Is there a gap in a qubit chain with the moves 010 ↔ 100 and 101 ↔ 110?

Each site of an infinite chain has the states |0⟩, |1⟩, and H = Σhᵢ, where hᵢ acts on 3 consecutive sites as P₁ + P₂, with orthogonal projectors on
P₁: 3|010⟩ − |100⟩
P₂: |101⟩ + 3|110⟩
Bound Δ, the infimum of the positive spectrum over all finite defects and domain walls between zero-energy states.

All bounds are rounded outwards (lower ones down, upper ones up). The percentage width comes from the printed bounds, as does the percentage after “at least”, which is rounded down.

The moves conserve the count N(1). Up to period 3, the repeating patterns on which no term acts are 0 and 1.

Upper bounds. H maps a finite defect in such patterns only to other shapes and positions of it, and any positive level among these is at least Δ (z is the Bloch phase per step, tried at ±1). A search of hundreds of defects for low levels gave these examples:
- …111 000… cannot move. On it H = 1.
- …000 1 000… only hops, in steps of 1. On it 10H = 10 − 3z − 3z⁻¹. At z = 1 this is 2/5.

On 4 sites, h₁+h₂ splits the strings on which it acts into connected classes:
0010 0100 1000 (and 2 more with this spectrum): [[9,−3,0], [−3,10,−3], [0,−3,1]]/10, eigenvalues 0, 7/10, 13/10
1010 1100: [[1,0], [0,1]], eigenvalues 1 (×2)

On 5 sites, h₁+h₂+h₃ has these classes:
00010 00100 01000 10000 (and 3 more with this spectrum): [[9,−3,0,0], [−3,10,−3,0], [0,−3,10,−3], [0,0,−3,1]]/10, characteristic polynomial x(x − 1)(50x² − 100x + 41), eigenvalues 0, (10 − 3√2)/10, 1, (10 + 3√2)/10
01010 01100 10010 10100 11000 (and 1 more with this spectrum): [[19,0,−3,0,0], [0,10,0,0,0], [−3,0,10,−3,0], [0,0,−3,11,0], [0,0,0,0,10]]/10, eigenvalues 7/10, 1 (×2), 13/10, 2

A short certificate, checked exactly, is M = 0.6{h₁,h₂} + 0.4{h₂,h₃} + {h₁,h₃} + 0.2h₁ + 0.3h₂ + 0.11h₃ ≥ 0, with h² = h. The anticommutators have total weight 1 at each distance up to 2, as in H², and farther terms commute and have products ≥ 0. So the translates of M add up to at most H² − 0.39H, and Δ ≥ 0.39.

Lower bounds. Let εₘ be the least nonzero level of m consecutive terms with open ends. Terms more than 2 apart commute, so their products are ≥ 0, and ‖h‖ ≤ 1. Squaring the block and adding its translates, as Knabe did, then gives Δ ≥ (mεₘ − 2²)/(m − 2), which no length below makes positive. More flexibly, a semidefinite program makes Σᵢⱼhᵢhⱼ/(m − |i − j|) − γΣhᵢ/m + Y⊗1 − 1⊗Y ≥ 0 on the block, where Y acts on the excited states of m − 1 terms, within each class of strings that they connect. Over all translates Y cancels and only distant products are missing, so H² ≥ γH and Δ ≥ γ.
m | largest matrix | εₘ ≥ | in the class of | unknowns in Y | γ | seconds
3 | 5 | 0.5757 | 00010 | 12 | 0.399999 | 0.04
4 | 9 | 0.5145 | 000010 | – | not run | 0.01
5 | 14 | 0.4803 | 0000010 | – | not run | 0.01
6 | 28 | 0.4594 | 00000010 | – | not run | 0.02
7 | 48 | 0.4456 | 000000010 | – | not run | 0.04
8 | 90 | 0.4361 | 0000000010 | – | not run | 0.07
9 | 165 | 0.4293 | 00000000010 | – | not run | 0.2

What mattered at m = 3. Each version of that inequality is limited by a worst block state (uncertified), whose products at distance 0, 1, … add up to about the best γ, in units of its energy. With Y = 0 it has 25, 50, 25% of its energy on successive terms (averaged over degenerate states), whereas Y forces equal shares.
version | % of its energy in the leading parts of h | products by distance | γ
Y = 0 | P₁: 50, P₂: 50 | 1.000, −0.636, ≈0 | 0.363
full | P₁: 50, P₂: 50 | 1.000, −0.600, ≈0 | 0.399999

So 0.399999 ≤ Δ ≤ 2/5, a width of under 0.001% of the upper bound. The level ε₉ exceeds Δ by at least 7.3%.